XY chain of seven spins with a mode that reaches three spins

With Pauli matrices X, Y, Z, and no cut-off on the quanta, whose energy is the unit,
H = h + a†a + gV(a + a†), g = 0.6,
h = 0.5(X₁X₂ + Y₁Y₂ + X₂X₃ + Y₂Y₃ + X₃X₄ + Y₃Y₄ + X₄X₅ + Y₄Y₅ + X₅X₆ + Y₅Y₆ + X₆X₇ + Y₆Y₇),
V = X₁ + X₂ + X₇.
Enclose the lowest energy E.

Bounds are rounded outwards (lower ones down, upper ones up). Gaps come from the printed numbers.

h has the lowest level −4.027. With |A|² = A†A, dropping |a + gV|² leaves h − 0.36V² ≥ −5.479, where
V² = 3 + 2(X₁X₂ + X₁X₇ + X₂X₇).
The bound ignores the commutators
C = [h, V] = −i(Y₁Z₂ + Z₁Y₂ + Z₂Y₃ + Y₆Z₇),
D = [V, C] = −4(Y₁Y₂ − Z₁Z₂) − 2(Y₂Y₃ + Y₆Y₇),
C†C = 4 + 2(X₁X₂ + Y₁Y₃) + 2(Y₁Z₂Y₆Z₇ + Z₁Y₂Y₆Z₇ + Z₂Y₃Y₆Z₇).

Eigenstates have ⟨[H, Va]⟩ = ⟨(C − V)a − gV²⟩ = 0. Adding cg times this and its adjoint turns the square into |a + g(1 − c)V − gcC|², and leaves h − g²[(1 + c²)V² − c(1 − c)D + c²C†C]. Its lowest level, a lower bound on E for any c, is at least −5.427 at c = 0.03, −5.402 at 0.05, −5.373 at 0.1, −5.396 at 0.15 and −5.475 at 0.2 (near the best of eleven values tried, 80 ms in all). For c = 0.1 the operator is
h − 0.3636V² + 0.0324D − 0.0036C†C = −1.1052 − 0.2344X₁X₂ + 0.3704Y₁Y₂ + 0.1296Z₁Z₂ − 0.0072Y₁Y₃ − 0.7272(X₁X₇ + X₂X₇) + 0.5(X₂X₃ + X₃X₄ + Y₃Y₄ + X₄X₅ + Y₄Y₅ + X₅X₆ + Y₅Y₆ + X₆X₇) + 0.4352(Y₂Y₃ + Y₆Y₇) − 0.0072(Y₁Z₂Y₆Z₇ + Z₁Y₂Y₆Z₇ + Z₂Y₃Y₆Z₇).

The adiabatic bound works with the coordinate q = (a + a†)/2 instead. The zero-point energy of an oscillator of frequency κ gives a†a ≥ (1 − κ²)q² − (1 − κ)/2, and what is left can be minimized at each q. The lowest level of h + 1.2qV is concave in q, so it lies above its chords, and its slope is at most 3.6 in size. At q = 0, ±0.4, …, ±2.4 it is at least −4.028, −4.452, −5.181, −6.441, −7.833, −9.243, −10.664. With κ = 0.1 the worst piece is −2.193 − 3.525q + 0.99q² − 0.45, at q ≈ 1.780, so E ≥ −5.781. A finer and wider grid gives −5.779 at κ = 0.1, and a coherent state at q = 1.8 gives E ≤ −5.296.

Ritz gives −4.306 with 1 quantum, −4.499 with 2, −4.968 with 4, −5.290 with 8 and −5.3082540 with 16. From below, E ≥ x if every 128×128 pivot Fₙ = h + n − x − (n + 1)g²VFₙ₊₁⁻¹V is positive, where a completed square shows Fₙ ≥ n/2 for large n. With that and Ritz at 27 quanta, E is in [−5.3082546, −5.3082545] (0.7 s). Relative to the shift from h's level (≈ 1.28) the gaps are 13% (square), 5.1% (commutator) and 37% (adiabatic).

uncertified means | h | V² | D | C†C
lowest level at c = 0 | −2.65 | 7.85 | 5.56 | 4.13
at c = 0.1 | −2.42 | 8.40 | 3.54 | 4.62
Ritz state, with ⟨a†a⟩ ≈ 3.1 | −2.22 | 8.71 | 1.93 | 6.06

As g varies, with the lower bounds on the left:
g | square | commutator (c) | adiabatic (κ) | E | coherent state
0.15 | −4.060 | −4.052 (0.2) | −4.137 (0.88) | [−4.046, −4.045] | −4.035
0.3 | −4.172 | −4.135 (0.2) | −4.290 (0.7) | [−4.108, −4.107] | −4.070
0.45 | −4.476 | −4.364 (0.2) | −4.537 (0.35) | [−4.271, −4.270] | −4.167
0.6 | −5.479 | −5.373 (0.1) | −5.779 (0.1) | [−5.309, −5.308] | −5.296
0.9 | −9.335 | −9.300 (0.05) | −9.766 (0.05) | [−9.275, −9.274] | −9.272
1.2 | −14.948 | −14.930 (0.02) | −15.416 (0) | [−14.917, −14.916] | −14.906